A donor with three different masses

The masses along x, y and z are 1, 2.5 and 10. In effective atomic units H = ½p_x² + 0.2p_y² + 0.05p_z² − 1/r. Enclose E, the second level with odd parity under x → −x, odd parity under y → −y and even parity under z → −z, in the 3D continuum.

Bounds are rounded outwards (lower ones down, upper ones up). Gaps and percentages come from the printed numbers.

Lowering every inverse mass to 0.1 leaves a Coulomb level with n = 4, so E ≥ −1/(2·0.1·4²) ≥ −0.31250.

To prove E ≥ ε, show that H − ε has at most one negative eigenvalue. For a share t of the kinetic energy, write H − ε = [t(p² + λ²)/2 − 1/r] + W. The bracket is diagonal in the Sturmians, which are Coulomb functions with the common exponent λ and ⟨1/r⟩ = 1. Its entries are tλn − 1, with n = radial nodes + ℓ + 1, so only the first few are negative. W is a sum of squares ‖Xψ‖². Projecting each Xψ on a few Sturmians can only lower it, and leaves a finite matrix (Bazley–Fox).

Take t = 0.1, λ = 1.7 and ε = −0.14451, so that W = 0.45p_x² + 0.15p_y² + 0.00001. Drop the last term, which is positive. Let c₁ to c₅ be ψ's coefficients on (nℓ, abs(m)) = (3d, 2), (4d, 2), (5d, 2), (5g, 4), (5g, 2). The bracket is nonnegative on all others, and on these it gives
  −0.49c₁² − 0.32c₂² − 0.15c₃² − 0.15c₄² − 0.15c₅².
Projected on n ≤ 4, the term in p_x² adds
  0.9180(c₁ + (√6/12)c₂ − (√21/42)c₃ − (5/8)c₄ + (5√7/56)c₅)²
  + 0.5738(c₂ + (√14/7)c₃ + (√6/12)c₄ − (√42/84)c₅)²
  + 0.3825(c₃)²
  + 0.3825(c₄)²
  + 0.3825(c₅)².
The term in p_y² adds
  0.3060(c₁ + (√6/12)c₂ − (√21/42)c₃ + (5/8)c₄ + (5√7/56)c₅)²
  + 0.1913(c₂ + (√14/7)c₃ − (√6/12)c₄ − (√42/84)c₅)²
  + 0.1275(c₃)²
  + 0.1275(c₄)²
  + 0.1275(c₅)².
The sum has the diagonal 0.734, 0.496, 0.593, 0.870, 0.433. Eliminating c₅ down to c₁ gives the pivots 0.433, 0.849, 0.578, 0.244, 0.063. With no negative pivots, E ≥ −0.14451.

Now every square is projected on n ≤ N + 1 and ℓ ≤ max ℓ + 1. The upper bound is Rayleigh–Ritz's on n ≤ N, with its own λ, and both are checked in interval arithmetic.
N | max ℓ | functions | λ | t | lower | upper | gap/binding | seconds, given λ
4 | 3 | 2 | 1.5 | 0.096 | −0.109 | −0.050 | 0.92 | 0.07
5 | 4 | 5 | 1.3 | 0.097 | −0.082 | −0.053 | 0.45 | 0.08
7 | 6 | 14 | 1.3 | 0.086 | −0.0735 | −0.0606 | 0.20 | 0.07
9 | 8 | 30 | 1 | 0.099 | −0.0660 | −0.06330 | 0.042 | 0.06
12 | 11 | 70 | 1 | 0.099 | −0.06449 | −0.06404 | 0.0070 | 0.1
16 | 12 | 154 | 1.2 | 0.089 | −0.064336 | −0.064240 | 0.0015 | 0.2
22 | 14 | 336 | 1.2 | 0.089 | −0.064303 | −0.064282 | 3.3e-4 | 0.4
30 | 17 | 672 | 1 | 0.099 | −0.0642959 | −0.0642916 | 6.7e-5 | 2
The binding energy obeys 0.0642916 ≤ −E ≤ 0.0642959, and relative gaps use its lower end. The earlier lower bounds fall short of the best upper one by 386% (heaviest mass) and 125% (the worked projection).

At N = 16 and ε = −0.064336, W = 0.4555p_x² + 0.1555p_y² + 0.0055p_z² + 0.000256. Without the term in p_x², the bound is −0.18; without p_y², the bound is −0.106; without p_z², the bound is −0.0658.

Keeping only the lowest angular momenta, at N = 16 and the same λ, with t searched afresh:
max ℓ | its weight in ψ at N = 30 (uncertified) | lower | upper
2 | 0.6257 | none found | −0.0508
4 | 0.2356 | −0.076 | −0.0584
6 | 0.1009 | −0.0678 | −0.0618
8 | 0.0291 | −0.06513 | −0.06351
10 | 0.0069 | −0.06448 | −0.06407

The best Ritz function's moments (uncertified) are ⟨1/r⟩ ≈ 0.129, ⟨x²⟩ ≈ 52.7, ⟨y²⟩ ≈ 32.8, ⟨z²⟩ ≈ 16.5, ⟨p_x²⟩ ≈ 0.0607, ⟨p_y²⟩ ≈ 0.109 and ⟨p_z²⟩ ≈ 0.242.

Other levels, bounded the same way:
sector | level | lower | upper | level − E ≥ | ≤
even in x, even in y, even in z | 1 | −1.29417 | −1.29391 | −1.22988 | −1.22961
even in x, even in y, odd in z | 1 | −0.505941 | −0.505910 | −0.441650 | −0.441614
even in x, odd in y, even in z | 1 | −0.312955 | −0.312937 | −0.248664 | −0.248641
odd in x, odd in y, even in z | 1 | −0.102626 | −0.102619 | −0.038335 | −0.038323

Varying the mass along z:
mass along z | binding at least | at most
3 | 0.053062 | 0.053063
7 | 0.060246 | 0.060250
10 | 0.064291 | 0.064296
14 | 0.068485 | 0.068584